Ising model on the checkerboard lattice, with J₁, J₂, J₂′, J₄, J₅′ and h

The infinite checkerboard lattice consists of the integer points (x, y) with x + y odd, with metric R² = x² + y². Only symmetries that also keep the grid of points with x and y both even count. Each site has a spin σ = ±1, and H = Σ J σᵢσⱼ − Σ h σᵢ, counting each pair once, with couplings labelled by symmetry class.

class | R² | example | pairs per site
1 | 2 | (1,0) to (0,1) | 2
2 | 4 | (−1,0) to (1,0) | 1
2′ | 4 | (0,1) to (2,1) | 1
4 | 10 | (3,0) to (0,1) | 4
5′ | 16 | (0,1) to (4,1) | 1

Bound the ground-state energy per site, E₀, for (J₁, J₂, J₂′, J₄, J₅′, h) = (−3, 1, 3, 2, −2, 6), (3, −1, −1, 1, 1, 20), (8, −2, 5, 1, 4, 32) and (20, 12, 12, 2, 8, 67).

With spatial averages M = ⟨σ⟩ and C = ⟨σᵢσⱼ⟩, the energy per site is E = 2J₁C₁ + J₂C₂ + J₂′C₂′ + 4J₄C₄ + J₅′C₅′ − hM. An inequality that holds in every state of a small cluster can be averaged over all the cluster's symmetry images. That makes it a linear constraint on these moments in any configuration, periodic or not. Below, a, b, c, … are the values on a cluster's sites, in order, and brackets give the classes of their pairs. Each step adds a constraint that the last optimum violates, and minimizes E again. The steps were picked from a wider search, with the final certificate known.

For (−3, 1, 3, 2, −2, 6), E = −6M − 6C₁ + C₂ + 3C₂′ + 8C₄ − 2C₅′. Term by term, E ≥ −26 at the moments (M, C₁, C₂, C₂′, C₄, C₅′) = (1, 1, −1, −1, −1, 1).
On the pair a (3,0), b (0,1) [in class 4], L₁ = ⟨(1−a)(1−b)⟩ = 1 − 2M + C₄ ≥ 0. It was −2 at the last optimum; now linear programming gives E ≥ −20 at (0, 1, −1, −1, −1, 1).
On the right triangle a (1,0), b (0,1), c (2,1) [ab, ac in class 1; bc in 2′], ⟨(b+c−a)²⟩ = 3 − 4C₁ + 2C₂′ ≥ 1, as the sum is odd, so L₂ = 1 − 2C₁ + C₂′ ≥ 0. It was −2; now E ≥ −14 at (0, 1, −1, 1, −1, 1).
On (0,−1), (3,0), (0,1) [ac in 2; ab, bc in 4], (a+b+c)² ≥ 1 gives L₃ = 1 + C₂ + 2C₄ ≥ 0. It was −2; now E ≥ −12 at (0, 1, 1, 1, −1, 1).
On (1,0), (0,1), (4,1) [ab in 1; ac in 4; bc in 5′], (a−b+c)² ≥ 1 gives L₄ = 1 − C₁ + C₄ − C₅′ ≥ 0. It was −2; now E ≥ −10 at (0, 0, 1, −1, −1, 0).
On (1,0), (−2,1), (1,2) [ac in 2′; ab, bc in 4], (a+b+c)² ≥ 1 gives L₅ = 1 + C₂′ + 2C₄ ≥ 0. It was −2; now E ≥ −9 at (1/2, 0, −1, −1, 0, 1).
On (0,1), (2,1) [in class 2′], L₆ = ⟨(1−a)(1−b)⟩ = 1 − 2M + C₂′ ≥ 0. It was −1; now E ≥ −26/3 at (1/3, 1/3, −1/3, −1/3, −1/3, 1/3).
On a (1,0), b (0,1), c (4,1), d (1,2) [ab, bd in 1; ad in 2′; ac, cd in 4; bc in 5′], ⟨(a−b+c+d−1)²⟩ = 5 − 4M − 4C₁ + 2C₂′ + 4C₄ − 2C₅′ ≥ 1, so L₇ = 2 − 2M − 2C₁ + C₂′ + 2C₄ − C₅′ ≥ 0. It was −2/3; now E ≥ −8 at (0, 1, 1, 1, −1, −1).
On a (0,−1), b (1,0), c (3,0), d (0,1) [ab, bd in 1; ad, bc in 2; ac, cd in 4], ⟨(a−b+c+d−1)²⟩ = 5 − 4M − 4C₁ + 4C₄ ≥ 1, so L₈ = 1 − M − C₁ + C₄ ≥ 0. It was −1; now E ≥ −22/3 at (1/3, 1/3, −1/3, −1/3, −1/3, −1/3).
The certificate is E + 22/3 = (2/3)L₁ + (2/3)L₂ + L₃ + (1/3)L₅ + 2L₇ + (2/3)L₈, in which no term is negative. From above, a search of periodic cells suggests σ = −1 only where x − y ≡ 0 mod 3 (6-site cell). Per cell 4 of 12, 4 of 6, 4 of 6, 16 of 24 and 4 of 6 pairs are antiparallel, which matches the optimum, so E₀ = −22/3.
Relative to the ordering energy (a uniformly random configuration’s energy minus this one’s), 22/3, the gap went 255%, 173%, 91%, 64%, 36%, 23%, 18%, 9.1%, 0, and dropping one constraint reopens it to 9.1% (L₂), 9.1% (L₃), 9.1% (L₅), 18% (L₇) or 9.1% (L₈). Dropping just L₁ costs nothing. The simpler choice of σ = −1 only where x + y ≡ 1 mod 4 (4-site √2×√2 cell) has moments (0, 0, −1, −1, 0, 1), so the certificate's nonzero terms are L₁ = 1 and L₈ = 1, and it lies (2/3)·1 + (2/3)·1 = 4/3 above the lower bound.

For (3, −1, −1, 1, 1, 20), E = −20M + 6C₁ − C₂ − C₂′ + 4C₄ + C₅′. With L₁ to L₈, E ≥ −25 at (1, −1, 1, 1, 1, −1).
On (1,0), (0,1) [in class 1], L₉ = ⟨(1−a)(1−b)⟩ = 1 − 2M + C₁ ≥ 0. It was −2; now E ≥ −13 at (1, 1, 1, 1, 1, −1).
On (0,1), (4,1) [in class 5′], L₁₀ = ⟨(1−a)(1−b)⟩ = 1 − 2M + C₅′ ≥ 0. It was −2, but (0, −1, 1, 1, −1, −1) still reaches −13.
On (−2,1), (0,1), (2,1) [ab, bc in 2′; ac in 5′], (a−b+c)² ≥ 1 gives L₁₁ = 1 − 2C₂′ + C₅′ ≥ 0. It was −2; now E ≥ −59/5 at (1/5, −3/5, 1, 1/5, −3/5, −3/5).
On the sites of L₄, (a+b+c)² ≥ 1 gives L₁₂ = 1 + C₁ + C₄ + C₅′ ≥ 0. It was −4/5; now E ≥ −35/3 at (1/3, −1/3, 1, 1/3, −1/3, −1/3).
On the sites of L₇, ⟨(a+b+c+d−1)²⟩ = 5 − 8M + 4C₁ + 2C₂′ + 4C₄ + 2C₅′ ≥ 1, so L₁₃ = 2 − 4M + 2C₁ + C₂′ + 2C₄ + C₅′ ≥ 0. It was −2/3; now E ≥ −81/7 at (3/7, −1/7, 1, 3/7, −1/7, −1/7).
On (1,0), (3,0), (0,3) [ab in 2; ac in 4; bc in a further class 6, with R² = 18], (a−b+c)² ≥ 1 gives 1 − C₂ + C₄ − C₆ ≥ 0. On a (1,0), b (0,1), c (4,1), d (1,4) [ab in 1; ac, bd in 4; ad, bc in 5′; cd in 6], ⟨(a+b+c+d−1)²⟩ = 5 − 8M + 2C₁ + 4C₄ + 4C₅′ + 2C₆ ≥ 1, so 2 − 4M + C₁ + 2C₄ + 2C₅′ + C₆ ≥ 0. Adding these two cancels C₆ and leaves L₁₄ = 3 − 4M + C₁ − C₂ + 3C₄ + 2C₅′ ≥ 0. It was −4/7; now E ≥ −23/2 at (1/2, 0, 1, 1/2, 0, 0).
The certificate is E + 23/2 = (29/8)L₁ + (47/8)L₉ + (1/4)L₁₀ + (1/2)L₁₁ + (1/8)L₁₄ + (7/8)(1 − C₂). Take σ = −1 only where y ≡ 0, 2 mod 8 (8-site cell). Per cell 8 of 16, 0 of 8, 2 of 8, 16 of 32 and 4 of 8 pairs are antiparallel, which matches the optimum, so E₀ = −23/2.
Relative to the ordering energy, 23/2, the gap went 117%, 13%, 13%, 2.6%, 1.4%, 0.62%, 0, and dropping one constraint reopens it to 13% (L₁), 100% (L₉), 1.4% (L₁₀), 4.3% (L₁₁) or 0.62% (L₁₄). For general couplings the multipliers are (8J₄ + 3h − 12J₁ − 3J₂′ − 6J₅′)/8 on L₁, (12J₁ − J₂′ − 8J₄ − 2J₅′ + h)/8 on L₉, (J₂′ + 2J₅′ + h − 4J₁ − 8J₄)/4 on L₁₀, −J₂′/2 on L₁₁, (4J₁ + J₂′ + 8J₄ + 2J₅′ − h)/8 on L₁₄ and (h − 4J₁ − 8J₂ − J₂′ − 8J₄ − 2J₅′)/8 on (1 − C₂). Varying h alone, the proof holds for 19 ≤ h ≤ 21. Below 19 the structure is beaten by σ = −1 only where x ≡ 0 mod 2 (2-site cell), with moments (0, −1, 1, 1, −1, 1). Above 21 it is beaten by σ = +1 everywhere, with moments (1, 1, 1, 1, 1, 1).

For (8, −2, 5, 1, 4, 32), E = −32M + 16C₁ − 2C₂ + 5C₂′ + 4C₄ + 4C₅′. With L₁ to L₁₄, E ≥ −23 at (0, −1, 1, −1, 1, −1).
On the sites of L₂, (a+b+c)² ≥ 1 gives L₁₅ = 1 + 2C₁ + C₂′ ≥ 0. It was −2; now E ≥ −59/3 at (1/3, −1/3, 1, −1/3, 1/3, −1/3).
On a (1,0), b (−2,1), c (0,1), d (2,1), e (1,2) [ac, ad, ce, de in 1; ae, bc, cd in 2′; ab, be in 4; bd in 5′], ⟨(a+b+c+d+e−2)²⟩ = 9 − 20M + 8C₁ + 6C₂′ + 4C₄ + 2C₅′ ≥ 1, so L₁₆ = 4 − 10M + 4C₁ + 3C₂′ + 2C₄ + C₅′ ≥ 0. It was −4/3; now E ≥ −93/5 at (1/5, −3/5, 1, 1/5, 1/5, −3/5).
On (1,0), (3,0), (0,1) [ac in 1; ab in 2; bc in 4], (a−b+c)² ≥ 1 gives L₁₇ = 1 + C₁ − C₂ − C₄ ≥ 0. It was −4/5; now E ≥ −17 at (1/3, −1/3, 2/3, 1/3, 0, −1/3).
On a (1,−2), b (0,−1), c (1,0), d (3,0), e (0,1), f (2,1), g (1,2), add these lines, whose means follow the arrows:
  d − e − 4(a + b + c + f + g) → −20M
  3ab + 2(bc + cf + fg) + ce + eg → 11C₁
  −cd → −C₂
  2(ac + cg) → 4C₂′
  2(af + bg) − (bd + de) → 2C₄
  2ag → 2C₅′
  2bf − (ad + dg) → 0, in a further class 3, with R² = 8
Over 2⁷ states the least sum is −10, so L₁₈ = 10 − 20M + 11C₁ − C₂ + 4C₂′ + 2C₄ + 2C₅′ ≥ 0. It was −1/3; now E ≥ −50/3 at (5/12, −1/6, 5/6, 1/3, 0, −1/6).
The certificate is E + 50/3 = (8/3)L₉ + (1/2)L₁₀ + (7/12)L₁₄ + (1/3)L₁₆ + (5/12)L₁₇ + L₁₈. Take σ = −1 only where 4x + 3y ≡ 0, 2, 5, 8, 10, 16, 18 mod 24 (24-site cell). Per cell 28 of 48, 2 of 24, 8 of 24, 48 of 96 and 14 of 24 pairs are antiparallel, which matches the optimum, so E₀ = −50/3.
Relative to the ordering energy, 50/3, the gap went 38%, 18%, 12%, 2.0%, 0, and dropping one constraint reopens it to 1.4% (L₉), 0.67% (L₁₀), 2.0% (L₁₄), 0.50% (L₁₆), 0.34% (L₁₇) or 2.0% (L₁₈). As C₂ = 5/6 − (4/3)L₉ + (1/4)L₁₀ − (7/24)L₁₄ − (2/3)L₁₆ − (29/24)L₁₇ + (1/2)L₁₈, any configuration within ε of E₀ has 5/6 − (29/10)ε ≤ C₂ ≤ 5/6 + (1/2)ε.

For (20, 12, 12, 2, 8, 67), E = −67M + 40C₁ + 12C₂ + 12C₂′ + 8C₄ + 8C₅′. With L₁ to L₁₈, E ≥ −251/5 at (1/5, −3/5, −1, 1/5, 1/5, −3/5).
On the square a (1,0), b (0,1), c (2,1), d (1,2) [ab, ac, bd, cd in 1; ad, bc in 2′], ⟨(a+b+c+d−1)²⟩ = 5 − 8M + 8C₁ + 4C₂′ ≥ 1, so L₁₉ = 1 − 2M + 2C₁ + C₂′ ≥ 0. It was −2/5; now E ≥ −139/3 at (1/3, −1/3, −1, 1/3, 0, −1/3).
On the square a (0,−1), b (−1,0), c (1,0), d (0,1) [ab, ac, bd, cd in 1; ad, bc in 2], ⟨(a+b+c+d−1)²⟩ = 5 − 8M + 8C₁ + 4C₂ ≥ 1, so L₂₀ = 1 − 2M + 2C₁ + C₂ ≥ 0. It was −4/3; now E ≥ −32 at (0, 0, −1, −1, 0, −1).
On a (0,−1), b (−1,0), c (1,0), d (−2,1), e (0,1), f (2,1), g (−1,2), k (1,2), add:
  −2(b + c + d + e + f + g + k) → −14M
  bd + be + ce + cf + dg + eg + ek + fk → 8C₁
  bc + gk → 2C₂
  bg + ck + de + ef → 4C₂′
  bf + cd + dk + fg → 4C₄
  2df → 2C₅′
  bk + cg − (ad + af) → 0, in class 3
Over 2⁸ states the least sum is −6, so L₂₁ = 3 − 7M + 4C₁ + C₂ + 2C₂′ + 2C₄ + C₅′ ≥ 0. It was −1; now E ≥ −91/3 at (1/3, −1/3, 1/3, 1/3, 0, −1/3).
The certificate is E + 91/3 = 4L₁₀ + (7/3)L₁₆ + (5/3)L₁₉ + (31/3)L₂₀ + (5/3)L₂₁. Take σ = −1 only where 5x + y ≡ 1, 3 mod 12 (12-site cell). Per cell 16 of 24, 4 of 12, 4 of 12, 24 of 48 and 8 of 12 pairs are antiparallel, which matches the optimum, so E₀ = −91/3.
Relative to the ordering energy, 91/3, the gap went 65%, 53%, 5.5%, 0, and dropping one constraint reopens it to 10% (L₁₀), 3.8% (L₁₆), 2.2% (L₁₉), 35% (L₂₀) or 5.5% (L₂₁). For general couplings the multipliers are 2J₁ − 2J₂ − 2J₂′ + 4J₄ on L₉, J₅′ − 2J₄ on L₁₀, (2J₂ + 2J₂′ + h − 4J₁ − 6J₄ − 2J₅′)/3 on L₁₆, (4J₁ − 2J₂ + J₂′ − 6J₄ + 2J₅′ − h)/3 on L₁₉, (5J₂ + 2J₂′ + h − 4J₁ − 12J₄ − 2J₅′)/3 on L₂₀ and (4J₁ − 2J₂ − 2J₂′ + 12J₄ + 2J₅′ − h)/3 on L₂₁. Varying h alone, the proof holds for 60 ≤ h ≤ 72. Above 72 the structure is beaten by σ = −1 only where 3x + y ≡ 1 mod 8 (8-site cell), with moments (1/2, 0, 0, 0, 1/2, 0).

The searches whose results were kept took 0.8 s.